Boundary terms in a cluster bound for the Hubbard model on the two-leg ladder at n = 2/3

Spin-½ electrons move on an infinite one-dimensional lattice with sites A and B in each cell. Each cell's bonds, with the far end's cell offset in brackets, are of two types:
  α (legs): A–A(1), B–B(1)
  β (rungs): A–B
Each site has three bonds.

  H = −Σ_bonds t T_ij + Σ_sites U d_i,

with T_ij = Σ_σ (c†_iσ c_jσ + h.c.), n_i = n_i↑ + n_i↓ and d_i = n_i↑ n_i↓. Here t = 1 and U = 6. There are n = 2/3 electrons per site, or 4/3 per cell, and e is the ground-state energy per site.

Take the cluster A0 A1 B1 A2, with sites numbered 1 to 4 in that order. Sites are named by position, so B1 is site B of cell 1. Which equalities between the means of equivalent operators raise its lower bound on e most, starting from equal weights?

Bounds are rounded outwards (lower ones down, upper ones up). Gaps and percentages come from the printed numbers.

Averaging a ground state over the lattice's symmetries keeps its energy and gives equivalent terms equal means. All sites are equivalent. So if a cluster operator h has the same total coefficient, for each type of term, as one cell of H − μ Σ n_i, then 2e − (4/3)μ = ⟨h⟩, which is at least the lowest level λ of h over all sectors of particle number and Sᶻ. Each bound has its own best μ, and a cluster's means refer to a mixture of the lowest states of h with the right density. The cluster has the bonds α 12 24, β 23. Equal weights give
  h = −(T_12 + T_23 + T_24) + 3(d_1 + d_2 + d_3 + d_4) − μ[0.5(n_1 + n_2 + n_3 + n_4)],
and e ≥ −1.3086 at μ ≈ 0.56. The largest sector has 36 states. Some of the means that should agree are (uncertified)
  d_1 0.019, d_2 0.104, d_3 0.019;
  n_1 0.625, n_2 0.791, n_3 0.625.

Upper bounds come from trial states. Uncorrelated sites, filled at random so as to minimize just the on-site terms, have energy 0. A Hartree–Fock state in a quadrupled cell (local spins up to 0.36, a net spin of 0.08 per site, densities that differ by up to 0.18 on equivalent sites) gives e ≤ −0.7482. Matrix-product states of bond dimension 16, 40 and 100 give e ≤ −0.8869, −0.9068 and −0.9146. A gap is the distance from a lower bound to −0.9146, relative to the energy 0.9146 gained over the uncorrelated sites.

If operators F and G are equivalent in the lattice, a multiple of F − G may be added to h, and the best one forces ⟨F⟩ = ⟨G⟩. Below, operators are averaged over the permutations generated by (1 4). We write X_ij = Σ_σ (c†_iσ c_jσ + h.c.) n_i,−σ. For the five types of operator whose means disagree most, among simple ones on up to three orbitals, imposing just the most violated relation gives
  X_23 − X_32, with mean 0.200: e ≥ −1.2970;
  X_21 − X_12, with mean 0.200: e ≥ −1.2730;
  n_2 − n_3, with mean 0.166: e ≥ −1.3071;
  d_2 − d_3, with mean 0.085: e ≥ −1.2713;
  n_1 d_2 − n_2 d_1, with mean 0.021: e ≥ −1.2929.
Each step below makes such trials and keeps the best, reoptimizing all coefficients. An arrow is a translation, and ~ another symmetry.
step | F | G | their sites | ⟨F⟩, ⟨G⟩ before | both after | lower bound | its rise as a share of the starting gap
1 | d_2 | d_3 | A1 ~ B1 | 0.104, 0.019 | 0.064 | −1.2713 | 9.5%
2 | d_3 | d_1 | B1 ~ A0 | 0.064, 0.016 | 0.036 | −1.2361 | 8.9%
3 | X_12 | X_21 | A0 A1 ~ A1 A0 | 0.249, 0.229 | 0.249 | −1.2344 | 0.4%
4 | X_32 | X_23 | B1 A1 ~ A1 B1 | 0.240, 0.187 | 0.236 | −1.2298 | 1.2%
5 | n_3 | n_2 | B1 ~ A1 | 0.669, 0.659 | 0.661 | −1.2298 | 0%
6 | n_1 | n_2 | A0 → A1 | 0.672, 0.661 | 0.667 | −1.2297 | 0.03%

At step 2 the largest mismatch, 0.243 between n_3 and n_1, would have gained 0.0104, against 0.0352 for the one kept. Steps 3 and 4 bring in operators that h did not contain. Rounded to three decimals, the final certificate, at μ = 0.547, adds to h
  7.235(d_2 − d_3) + 4.824(d_3 − d_1) + 0.689(X_12 − X_21) + 0.345(X_32 − X_23) + 0.017(n_3 − n_2) + 0.035(n_1 − n_2).
With 0, 1, 2, … electrons the lowest levels are about 0.00, −2.02, −3.189, −3.189, −3.03, −2.59, −2.16, −0.40, 9.81. The proved minimum gives e ≥ [−3.1887 + 0.547 × 4/3]/2 ≥ −1.2297.

Optimizing the weights of H's terms imposes 4 relations and gives −1.2355. Whole families add to that:
family | more relations | lower bound | share of that gap closed
+ X_ij | 3 | −1.2297 | 1.8%
+ n_i d_j | 3 | −1.2316 | 1.2%
+ the families on up to two orbitals together | 6 | −1.2297 | 1.8%
The single families' largest mismatches at the optimized weights are X_32 0.255 against X_23 0.235; n_1 d_2 0.008 against n_2 d_1 0.004.
The last row took <0.1 s from a warm start, and the six chosen relations reach 100% of its gain over their starting point.

The gap 0.3151 of the best bound splits among the terms of H by the difference of their uncertified means:
term | coefficient per site | mean in the bound | in the best trial state | part of the gap
d_i | 6 | 0.0376 | 0.0294 | −0.049
T_ij on α bonds | −1 | 0.9701 | 0.7491 | 0.221
T_ij on β bonds | −0.5 | 0.9701 | 0.6836 | 0.143

Result: −1.2297 ≤ e ≤ −0.9146, a gap of 34%. The lower bound comes from step 6, as worked above. The best mean-field energy found, −0.7482, is too high by 0.1664 to 0.4815.